Rotational levels of ⁸⁰Se¹⁹F⁺ up to J = 80

For the ³Σ⁻ state of ⁸⁰Se¹⁹F⁺, with electron spin ignored, let ρ = r/(1.665 Å) > 0 be the scaled bond length and z = 1 − 1/ρ. At rotational quantum number J, in cm⁻¹,

H_J = 0.3962(−d²/dρ² + J(J + 1)/ρ²) + V, V = 425600z² − 534000z³ − 550000z⁴ − 1874000z⁵ + 22000000z⁶.

The constant B = 0.3962 belongs to the reduced mass 15.349 u. V was fitted to CCSD(T)/def2-TZVPP energies from 1.49 to 1.96 Å (rms error 5 cm⁻¹ about its unrounded minimum) and made to keep a single well outside that range; the rounded numbers define H_J.

Bound the lowest eigenvalue E(J) for J ≤ 80, and the rotational constant B₀ = 0.3962⟨1/ρ²⟩ of the J = 0 state. All claims are about this model, not about experiment.

Bounds, including the coefficients of linear ones, the range of B₀'s percentage change and any figure marked "at least", are rounded outwards (lower ones down, upper ones up). Gaps and percentages come from the printed numbers.

By Sturm's theorem V ≥ 312400z² for all z < 1. The right side is Kratzer's potential, 312400/ρ² − 624800/ρ + 312400. Its 1/ρ² term joins the centrifugal one, leaving a Coulomb problem at any J. With g = 312400/0.3962 = 788490.661 and n = ½ + √(g + (J + ½)²),

E(J) ≥ 312400·(1 − g/n²).

At J = 0, n = 888.470107 and E ≥ 351.6; at J = 80, n = 892.111413 and E ≥ 2893.7. The curve 313000(z − 0.0004)² − 1, also under V and with its own g = 790005.048, gives a lower bound β on the next level when n is raised by 1.

Trial functions ρ^p exp(−bρ) have rational moments. For J = 0 take p = 1033.95 and b = 1032, so that (2067.9 − k)⟨zᵏ⁺¹⟩ = (3.9 − 2k)⟨zᵏ⟩ + k⟨zᵏ⁻¹⟩ and ⟨z⟩ = 0.00189, ⟨z²⟩ = 0.000485550, ⟨z³⟩ = 1.80×10⁻⁶, ⟨z⁴⟩ = 7.04×10⁻⁷, ⟨z⁵⟩ = 2.10×10⁻⁹ and ⟨z⁶⟩ = 1.70×10⁻⁹. The kinetic energy is 0.3962·1032²/2066.9 = 204.152 and ⟨V⟩ = 206.650 − 0.962 − 0.387 − 0.004 + 0.037. The sum ε, rounded up below, is an upper bound, and with the variance σ² Temple's lower bound is ε − σ²/(β − ε).

J | Kratzer's bound | p | b | ε | σ² | β | Temple's bound
0 | 351.6 | 1033.95 | 1032 | 409.49 | 200 | 1052 | 409.17
20 | 517.6 | 1032.35 | 1030 | 575.28 | 202 | 1217.3 | 574.96
40 | 998.9 | 1033.5 | 1030 | 1056.13 | 200 | 1696.6 | 1055.81
60 | 1792.5 | 1029.5 | 1024 | 1849.85 | 202 | 2487 | 1849.53
80 | 2893.7 | 1025.2 | 1017 | 2952.85 | 205 | 3583.6 | 2952.52

At J = 80 the gap between the bounds, relative to the rotational energy 2543, is 2.3% with Kratzer's curve (200 ms) and 0.013% with Temple's (60 ms, given β). Mixing in the powers ρ^(p−2) to ρ^(p+2) gives [2952.76217, 2952.76235], or 7.1×10⁻⁶% (3 ms, given β, p and b), and with ρ^(p−4) to ρ^(p+4) the gap is 3.9×10⁻⁸% (6 ms). Those nine functions give 409.404960 ≤ E(0) ≤ 409.404961, 575.196493 ≤ E(20) ≤ 575.196494, 1056.040131 ≤ E(40) ≤ 1056.040132, 1849.763745 ≤ E(60) ≤ 1849.763746 and 2952.762322 ≤ E(80) ≤ 2952.762323.

H_J is linear in λ = J(J + 1), so E is a minimum of linear functions and concave in λ. It lies above the chord from λ = 0 to 6480, and below the line given by the J = 0 trial function, whose ⟨1/ρ²⟩ is 2064²/(2067.9·2066.9). For all 81 values of J at once,

409.404 + 0.392493λ ≤ E(J) ≤ 409.49 + 0.394898λ.

At J = 40 (λ = 1640) this reads 1053.09252 ≤ E ≤ 1057.12272. The chord loses 2.9 there, against 57 for Kratzer's curve.

B₀ is the slope at λ = 0, so it lies between the slopes of the chords on either side. The operator is just as well defined for the unphysical λ = ±¼. Thirteen functions give E ≥ 409.306235874 at λ = −¼, E ≤ 409.404960219 at 0 and E ≥ 409.503684516 at ¼, so 0.39489718 ≤ B₀ ≤ 0.39489738. Zero-point motion thus changes the rotational constant of ⁸⁰Se¹⁹F⁺ by −0.3289% to −0.3287%. Dunham's first-order estimate, with ω = 2√(0.3962·425600) and a₁ = −534000/425600 − 2, is B + 3B²(1 + a₁)/ω = 0.39490714, too high by at least 9.7×10⁻⁶.

Concavity also makes the rigid rotor E(0) + B₀λ an upper bound. Its certified excess, beside the usual centrifugal estimate (0.3962²/425600)λ², is:

J | excess | estimate
20 | [0.065281, 0.065368] | 0.065062
40 | [0.99620, 0.99654] | 0.99201
60 | [4.96489, 4.96563] | 4.9407
80 | [15.5763, 15.5777] | 15.4874

At J = 80 the estimate is too low by at least 0.088.

Gaps and ratios use the printed bounds unless stated. Intermediate decimals and uncertified values are each rounded from full precision.